Degenerate orbitals and ferromagnetism on a graph of six sites and twelve bonds

N electrons have the one-particle Hamiltonian T for each spin, and a repulsion U > 0 on every site. Find the lowest eigenvalue E₀ and all ground states for
  (a) T = (c₁†c₂ + c₁†c₃ − c₁†c₄ + 2c₂†c₃ − c₂†c₄ − c₂†c₅ + c₂†c₆ − c₃†c₄ − c₃†c₅ + c₃†c₆ + 2c₄†c₆ − c₅†c₆ + h.c.) − c₁†c₁ − c₅†c₅ + 3c₆†c₆; N = 3
  (b) T = (4c₁†c₂ + 2c₁†c₃ + 4c₁†c₄ + 4c₂†c₃ + 4c₂†c₄ + 2c₂†c₅ + 2c₂†c₆ + 2c₃†c₄ + 4c₃†c₅ + 4c₃†c₆ + 2c₄†c₆ + 4c₅†c₆ + h.c.) − c₁†c₁ − c₅†c₅ + 3c₆†c₆; N = 3
  (c) T = (c₁†c₂ + c₁†c₃ + c₁†c₄ + 2c₂†c₃ + c₂†c₄ + c₂†c₅ + c₂†c₆ + c₃†c₄ + c₃†c₅ + c₃†c₆ + c₄†c₆ + c₅†c₆ + h.c.) − c₁†c₁ − c₅†c₅; N = 3
  (d) T = (c₁†c₂ + c₁†c₃ + c₁†c₄ + 3c₂†c₃ + c₂†c₄ + c₂†c₅ + 2c₂†c₆ + c₃†c₄ + 2c₃†c₅ + 4c₃†c₆ + c₄†c₆ + 2c₅†c₆ + h.c.) + c₂†c₂ + 4c₃†c₃ + c₄†c₄ + 4c₆†c₆; N = 3

(a) With b = c₁ + c₂ + c₃ − c₄, c₂ + c₃ − c₅ + c₆, c₄ + 2c₆, Σ b†b has T's hoppings and the diagonal (1, 2, 2, 2, 1, 5). So T = Σ b†b − 2Σ c†c, and as the squares and the repulsion are nonnegative, E₀ ≥ −2N = −6. Equality requires that no site is doubly occupied, and that all electrons are in orbitals that every b annihilates. These are spanned by
  φ₁ = (0, −1, 1, 0, 0, 0)
  φ₂ = (−1, 1, 0, 0, 1, 0)
  φ₃ = (−1, −1, 0, −2, 0, 1)
Filling each with spin up reaches the bound. Sites 3, 5 and 6 belong to one orbital each, so in a ground state each orbital has just one electron. Where two orbitals overlap, avoiding double occupancy then makes their spins symmetric (Mielke and Tasaki). Some of the overlaps link φ₁ and φ₂ at site 2; φ₁ and φ₃ at site 2, so the ground states are one multiplet of spin 3/2, at E₀ = −6.

(b) With b = 2c₁ + 2c₂ + c₃ + 2c₄, c₂ + 2c₃ + 2c₅ + 2c₆, c₄ + 2c₆, Σ b†b has T's hoppings and the diagonal (4, 5, 5, 5, 4, 8). So T = Σ b†b − 5Σ c†c, and E₀ ≥ −5N = −15. The null orbitals are
  φ₁ = (3, −4, 2, 0, 0, 0)
  φ₂ = (2, −2, 0, 0, 1, 0)
  φ₃ = (4, −2, 0, −2, 0, 1)
Sites 3, 5 and 6 belong to one orbital each. Some of the overlaps link φ₁ and φ₂ at site 1; φ₁ and φ₃ at site 1, so the ground states are one multiplet of spin 3/2, at E₀ = −15.

(c) With b = c₁ + c₂ + c₃ + c₄, c₂ + c₃ + c₅ + c₆, c₄ + c₆, Σ b†b has T's hoppings and the diagonal (1, 2, 2, 2, 1, 2). So T = Σ b†b − 2Σ c†c, and E₀ ≥ −2N = −6. The null orbitals are
  φ₁ = (0, −1, 1, 0, 0, 0)
  φ₂ = (1, −1, 0, 0, 1, 0)
  φ₃ = (2, −1, 0, −1, 0, 1)
Sites 3, 5 and 6 belong to one orbital each. Some of the overlaps link φ₁ and φ₂ at site 2; φ₁ and φ₃ at site 2, so the ground states are one multiplet of spin 3/2, at E₀ = −6.

(d) With b = c₁ + c₂ + c₃ + c₄, c₂ + 2c₃ + c₅ + 2c₆, c₄ + c₆, Σ b†b has T's hoppings and the diagonal (1, 2, 5, 2, 1, 5). So T = Σ b†b − Σ c†c, and E₀ ≥ −N = −3. The null orbitals are
  φ₁ = (1, −2, 1, 0, 0, 0)
  φ₂ = (1, −1, 0, 0, 1, 0)
  φ₃ = (3, −2, 0, −1, 0, 1)
Sites 3, 5 and 6 belong to one orbital each. Some of the overlaps link φ₁ and φ₂ at site 1; φ₁ and φ₃ at site 1, so the ground states are one multiplet of spin 3/2, at E₀ = −3.